27 + 7 unequal charges on the sphere S³ with the inverse-cube repulsion 1/r³

34 classical particles lie on the unit sphere in ℝ⁴: 27 of kind A with charge q = 1 and 7 of kind B with charge q = 6. A pair at chord distance r has the energy qq′ times 1/r³. Enclose the lowest total energy E₀.

Bounds are rounded outwards (lower ones down, upper ones up). Unless stated otherwise, gaps come from the printed bounds, and shares of the gap are rounded so that they add up.

With t = x·y = 1 − r²/2, two unit charges have f(t) = 1/(2 − 2t)^(3/2). The zonal polynomials of S³ are P₁ = t, P₂ = (4t² − 1)/3, P₃ = 2t³ − t, P₄ = (16t⁴ − 12t² + 1)/5, … By the addition theorem, Σ_ij z_i z_j P_k(t_ij) ≥ 0 for any weights z.

First take z = q. Then any h = Σ c_k P_k ≤ f with c₁, c₂, … ≥ 0 gives E₀ ≥ [4761c₀ − 279h(1)]/2, as Σq = 69 and Σq² = 279. That is the Delsarte–Yudin problem for M = 529/31 ≈ 17.065 equal particles. If their low multipoles vanished, a particle's partners would have Σ t^j = M⟨t^j⟩ − 1, with the uniform average ⟨t^j⟩, that is −1, 3.2661, −1, 1.1331, −1, … The best h of degree m touches f at the nodes t of their Gauss or Radau rule, with weights w, and proves 139.5 Σ w f. The table uses the unrounded t and w.
m | t (w) | f(t) | lower bound
1 | −0.062 (16.06) | 0.3229 | 723
2 | −1 (2.97), 0.150 (13.09) | 0.1250, 0.4515 | 876
3 | −0.575 (6.93), 0.327 (9.14) | 0.1788, 0.6397 | 988
4 | −1 (0.66), −0.466 (7.1), 0.358 (8.3) | 0.1250, 0.1992, 0.6870 | 1004

A single h touches f at the same t for all pairs, whatever their charges. Instead give pairs of the kinds a and b their own h_ab = c_ab + Σ G_k[a, b] P_k ≤ f. If the matrices G_k are positive semidefinite, each multipole term T_k = ½ Σ_ij q_i q_j G_k[a_i, a_j] P_k(t_ij) is nonnegative, and E is a constant plus Σ_pairs qq′(f − h_ab) + Σ T_k. A certificate of degree 4, checked in interval arithmetic, is
h_AA = 0.6765 + 1.454 P₁ + 1.6 P₂ + 1.348 P₃ + 0.65 P₄
h_AB = 0.6268 + 1.097 P₁ + 0.999 P₂ + 0.607 P₃ + 0.196 P₄
h_BB = 0.5469 + 0.828 P₁ + 0.624 P₂ + 0.278 P₃ + 0.06 P₄
The G_k pass an exact positivity test, with determinants 0.00050, 0.00040, 0.0063, 0.00058. The constant is qq′c_ab for each pair, less ½q² Σ_k G_k[a, a] for each particle:
E₀ ≥ 351 × 0.6765 + 1134 × 0.6268 + 756 × 0.5469 − 13.5 × 5.052 − 126 × 1.79 = 1067.9571.

Semidefinite programs give the best certificates. The middle columns are the dual optimum's nearest shell with at least 0.05 partners, as t (partners), and are uncertified.
degree | A around A | A around B | B around B | lower bound | seconds
1 | 0.025 (26) | −0.047 (27) | −0.125 (6) | 727 | 0.09
2 | 0.282 (19.5) | 0.173 (23.02) | 0.047 (4.77) | 887 | 0.1
4 | 0.617 (9.81) | 0.409 (13.5) | 0.151 (3.94) | 1068.9 | 0.2
5 | 0.674 (7.21) | 0.436 (13.13) | 0.133 (3.95) | 1093.8 | 0.3
7 | 0.686 (5.46) | 0.482 (12.4) | 0.194 (2.41) | 1110.14 | 0.4
12 | 0.686 (5.46) | 0.483 (12.34) | 0.195 (2.42) | 1110.32 | 0.6
20 | 0.686 (5.46) | 0.483 (12.34) | 0.195 (2.42) | 1110.32 | 0.97

The best of 800 numerical descents has its nearest pairs in these ranges (up to four in a row).
pairs | t (partners) | energy of all such pairs
A around A | 0.77 to 0.55 (5.33), 0.48 to 0.47 (0.3), 0.3 to −0.6 (18.15), −0.7 to −0.9 (2.22) | 238.54
A around B | 0.55 to 0.3 (12), 0.15 (0.29), 0.05 to −0.22 (7.14), −0.35 to −0.41 (1.14) | 628.07
B around B | 0.23 to 0.1 (2.86), −0.3 (0.29), −0.38 to −0.48 (2.57), −0.89 (0.29) | 249.54
So 1110.32 ≤ E₀ ≤ 1116.15. Relative to the upper bound, the gap is 10% with a single h of degree 4, and with matrices 35% at degree 1, 21% at 2, 4.2% at 4, 2.0% at 5, 0.54% at 7, 0.52% at 12 and 0.52% at 20.

From unrounded values, the last gap comes from f − h on AA pairs (28%), f − h on AB pairs (28%), T₇ (9%), T₅ (9%) and other terms, each no larger (26% in all). In the degree-20 certificate, the top eigenvectors of G₁, G₂, …, times the charges, weight a B 4.08, 3.2, 2.23, 1.22, 0.18, −0.9, −1.67 times as much as an A, against the charge ratio 6.